Barta bounds for the 5fφ level of NeF¹⁸⁺ at R = 1.5

An electron in ℝ³ has H = −½Δ − 10/r_A − 9/r_B in atomic units, with A and B fixed 1.5 apart. With ξ = (r_A+r_B)/1.5 and η = (r_B−r_A)/1.5, 5fφ is ρ³e^(3iφ)f(ξ)g(η), in cylindrical ρ and φ, where f has one node and g has no node. We enclose its energy E without any integral.

Bounds are rounded outwards (lower ones down, upper ones up). Gaps come from the printed bounds.

For E = −(8/9)p², 2r_Ar_B(H−E) acts on fg as the sum of
X = −(ξ²−1)∂² − 8ξ∂ + p²(ξ²−1) − 28.5ξ and Y = −(1−η²)∂² + 8η∂ + p²(1−η²) − 1.5η.
X's second eigenvalue α and Y's lowest β grow with p and cancel at 5fφ, so α + β ≥ 0 at some p proves E ≥ −(8/9)p². Barta's inequality, applied between the nodes, keeps them within the ranges of Xf/f and Yg/g for trial functions with the right numbers of nodes. These ratios have poles unless Xf and Yg vanish at the nodes.

From below, take p = 2.505, t = (ξ−1)/(ξ+1) in [0,1), and f = (ξ+1)^(1.689) e^(−2.505ξ)h(t). Then Xf/f has the term (5.01×5.689 − 28.5)ξ ≥ 0.00189, and the rest is −15.2179 − 7.9197t − [t(1−t)²h″ + (4 − 8.642t − 5.378t²)h′]/h. Put h = (t−0.3793)exp(∫v dt) with v = ℓ + (t−0.3793)(−0.037), where ℓ ≈ 0.1767 has the least degree that makes Xf vanish at 0.3793. That makes the rest
−5.4350 − 0.0983t + 0.2174t² − 0.1539t³ + 0.0169t⁴ − 0.0014t⁵,
whose turning and end values are −5.4350 at t = 0, −5.4491 at 0.35, −5.4463 at 0.71 and −5.4544 at 1. Adding the ξ term's 0.00189, α ≥ −5.453.
Put g = exp(∫v dη) with v = 0.222 + 0.739η. Then Yg/g = 6.2750 − 1.5η − 6.2750η² − (1−η²)(0.7883 + 0.3281η + 0.5461η²) + 8η(0.222 + 0.739η)
= 5.4867 − 0.0521η − 0.1209η² + 0.3281η³ + 0.5461η⁴,
whose turning and end values are 5.6360 at η = −1, 5.4741 at −0.57, 5.4910 at −0.15, 5.4732 at 0.27 and 6.1880 at 1. So β ≥ 5.473, α + β ≥ 0.02, and E ≥ −(8/9)(2.505)² ≥ −5.5778. Here and below, coefficients are shown rounded, but each step and value uses the exact ones.

From above, take p = 2.497, and f = (ξ+1)^(1.7) e^(−2.497ξ)h(t). Then Xf/f has the term (4.994×5.7 − 28.5)ξ ≤ −0.0342, and the rest is −15.2898 − 7.99t − [t(1−t)²h″ + (4 − 8.588t − 5.4t²)h′]/h. Put h = (t−0.381)exp(∫v dt) with v = ℓ + (t−0.381)(−0.05), where ℓ ≈ 0.1914 has the least degree that makes Xf vanish at 0.381. That makes the rest
−5.6331 + 0.1434t + 0.1341t² − 0.2089t³ + 0.0260t⁴ − 0.0025t⁵,
whose turning and end values are −5.6331 at t = 0, −5.5297 at 0.81 and −5.5410 at 1. Adding the ξ term's −0.0342, α ≤ −5.563.
Put g = exp(∫v dη) with v = 0.21 + 0.67η. Then Yg/g = 6.2350 − 1.5η − 6.2350η² − (1−η²)(0.7141 + 0.2814η + 0.4489η²) + 8η(0.21 + 0.67η)
= 5.5209 − 0.1014η − 0.6098η² + 0.2814η³ + 0.4489η⁴,
whose turning and end values are 5.1800 at η = −1, 5.5250 at −0.08, 5.3543 at 0.67 and 5.5400 at 1. So β ≤ 5.540, α + β ≤ −0.023, and E ≤ −(8/9)(2.497)² ≤ −5.542.

At p = 2.505, α's floor −5.453 becomes −10.05 with the node 0.3793 at 0.3693, −7.47 with the node 0.3793 at 0.3893 and −5.464 without the coefficient −0.037. At p = 2.505, β's floor 5.473 becomes 4.40 without the coefficient 0.222 and −0.28 without the coefficient 0.739. Without (ξ+1)^(1.689), Xf/f would fall like −8.46ξ and give no bound.

Tuning p, the nodes and the polynomials in the two exponents, of the listed degrees in t and η, gives these bounds on E. It starts from a fit to the finite-difference results below. The slack is how far the floors lie under α and β at the true p.
degrees | lower | upper | gap/(−E) | slack under α, β | time
1, 0 | −6.91 | −5.42 | 27% | 0.02, 7 | 50 ms
1, 1 | −6.59 | −5.45 | 20% | 0.02, 5 | 70 ms
2, 2 | −5.574 | −5.560 | 0.25% | 0.002, 0.02 | 70 ms
2, 3 | −5.5723 | −5.5644 | 0.14% | 0.002, 0.01 | 70 ms
3, 4 | −5.57065 | −5.57023 | 0.0075% | 1×10⁻⁵, 0.002 | 90 ms
4, 6 | −5.570385 | −5.570369 | 0.00029% | 2×10⁻⁶, 4×10⁻⁵ | 0.1 s

Finite differences, uncertified, give E ≈ −5.57038 and α = −β ≈ −5.487, with f vanishing at t ≈ 0.380. At degree 2, the best Yg/g touches its floor at −0.56 (weight 0.24) and 0.27 (weight 0.76), the weights being the Lagrange multipliers of the search for the highest floor. As a distribution these have ⟨η⟩ = 0.07 and ⟨η²⟩ = 0.13, against the true 0.05 and 0.13.